The ⁶L terms of g⁷ with a reversed quadrupole force: a test of Hund's first rule by pair counting

Seven electrons occupy the 18 states of one l = 4 shell, without spin–orbit coupling. With n_λ the number of pairs of orbital angular momentum λ,
H = 79 n₀ − 100 n₁ − 46 n₂ − 53 n₃ + 23 n₄ + 31 n₅ + 72 n₆ − 2 n₇ − 38 n₈,
scaled and rounded from Coulomb repulsion on a sphere's surface, with the monopole part dropped and the quadrupole part reversed. Bound E, the lowest of the five ⁶L terms, and compare it with the term that Hund's rules pick.

Bounds are rounded outwards (lower ones down, upper ones up), and the certificate's collected terms down. Gaps and percentages come from the printed numbers.

Hund's term ⁸K occurs once and contains the determinant with m = 4, 3, 2, 1, 0, −1, −2 up. That has n₁ = 5/3, n₃ = 35/9, n₅ = 55/9 and n₇ = 28/3, so E(⁸K) = −202.

Minimizing ⟨H⟩ over mean n_λ ≥ 0, under conditions that every state obeys, bounds E from below. Of the 21 pairs, spin 5/2 makes Y = n₁ + n₃ + n₅ + n₇ = S(S + 1)/2 + 3·7·5/8 = 35/2 triplets. L = 8 fixes X = 2 n₁ + 6 n₂ + 12 n₃ + 20 n₄ + 30 n₅ + 42 n₆ + 56 n₇ + 72 n₈ at 72 + 7·5·20 = 772. So E ≥ −1002.9, at n₁ = 230/27, n₇ = 485/54 and n₈ = 7/2. The squares of the charge and spin multipoles of rank k ≤ 8 can't be negative: G_k = 7 + 2 Σ R_k n_λ ≥ 0 and G′_k = 21 + 2 (Σ_(λ odd) − 3 Σ_(λ even)) R_k n_λ ≥ 0, with the 6j symbol R_k = 9(−1)^λ{4 4 λ; 4 4 k}. With v particles unpaired (the seniority), the quasi-spin Casimir gives n₀ = (7 − v)(13 − v)/36. The levels divide into 1 with v = 5 and 4 with v = 7, so n₀ ≤ 4/9.

Each step imposes the violated condition that raises the bound most. Only the closest runners-up are named, and bounds come from the unrounded minima.
1. G₈ = 7 + (24310 n₀ − 19448 n₁ + 12376 n₂ − 6188 n₃ + 2380 n₄ − 680 n₅ + 136 n₆ − 17 n₇ + n₈)/12155 is −6.64 there. Imposing G₈ ≥ 0 gives E ≥ −761.8, at n₁ ≈ 1.71, n₃ ≈ 8.36, n₇ ≈ 7.43 and n₈ = 7/2. In its place, G₃ (which was −12) would give −808.6, G′₃ (which was −5.4) would give −917.3 and G′₁ (which was −4.8) would give −962.2.
2. G₄ = 7 + (2002 n₀ + 1001 n₁ − 299 n₂ − 949 n₃ − 467 n₄ + 581 n₅ + 721 n₆ − 784 n₇ + 196 n₈)/1001 is −4.35 there. Imposing G₄ ≥ 0 gives E ≥ −756.7, at n₁ ≈ 4.06, n₂ ≈ 1.29, n₃ ≈ 3.54, n₇ ≈ 9.90 and n₈ ≈ 2.21. In its place, G′₁ (which was −4.8) would give −760.4 and G₇ (which was −0.27) would give −761.6.
3. G₃ = 7 − (770 n₀ + 539 n₁ + 167 n₂ − 191 n₃ − 365 n₄ − 245 n₅ + 119 n₆ + 392 n₇ − 196 n₈)/385 is −6.44 there. Imposing G₃ ≥ 0 gives E ≥ −681.3, at n₁ ≈ 2.89, n₂ ≈ 0.445, n₃ ≈ 5.39, n₅ ≈ 1.45, n₇ ≈ 7.77 and n₈ ≈ 3.06.
Now all 16 hold. For a certificate, subtract the conditions with rounded multipliers, collect terms, and give all 21 pairs the lowest coefficient:
H ≥ H − 63.32 G₈ − 26.49 G₄ − 11.71 G₃ − 91.62 (Y − 35/2) − 0.7322 (X − 772)
≥ 1457.968 − 77.200 n₀ − 101.869 n₁ − 101.873 n₂ − 101.867 n₃ − 2.786 n₄ − 101.871 n₅ + 25.078 n₆ − 101.865 n₇ − 101.872 n₈
≥ 1457.968 − 21·101.873 ≥ −681.4. The unrounded certificate, which isn't printed, proves the stronger −681.3.

The best ⁶L vector in 16 determinants, with n_λ ≈ 0.11, 1.84, 0.61, 3.64, 0.27, 4.49, 0.71, 7.53, 1.80, gives E ≤ −282.9. Its excess of 398.5 over −681.4 comes from the certificate's terms (multiplier times value in the unrounded state), led by 63.32·2.84 for G₈ (45%), 126.951·0.709 for n₆ (23%), 26.49·2.88 for G₄ (19%), 99.087·0.275 for n₄ (7%) and 11.71·1.89 for G₃ (6%). The linear program (4 ms) leaves a gap of 492% of 80.9, that vector's distance to ⁸K. For O cubic in the fermion operators, O†O + OO† ≥ 0 has no three-body part. These T1 and T2 conditions (0.1 s) raise the bound to −461.2 (gap 220%).
So −259.2 ≤ E − E(⁸K) ≤ −80.9, with the lower bound from the run with T1 and T2, whose own certificate isn't printed. The trial state proves that ⁸K isn't the ground term.

Lower and upper bounds on the lowest term of each of these types, measured from ⁸K:
term | how many | linear program | + T1, T2 | at most
⁶G | 7 | −517.4 | −352.3 | −148.8
⁶H | 7 | −510.0 | −340.2 | −167.1
⁶I | 7 | −501.3 | −317.4 | −131.9
⁶K | 6 | −491.0 | −290.3 | −110.8
⁶L | 5 | −479.3 | −259.2 | −80.9
⁶M | 4 | −466.0 | −224.2 | −52.3
⁶N | 3 | −433.8 | −185.2 | 45.5
⁶O | 2 | −398.4 | −142.1 | 22.1
⁶Q | 1 | −359.7 | −94.9 | 81.1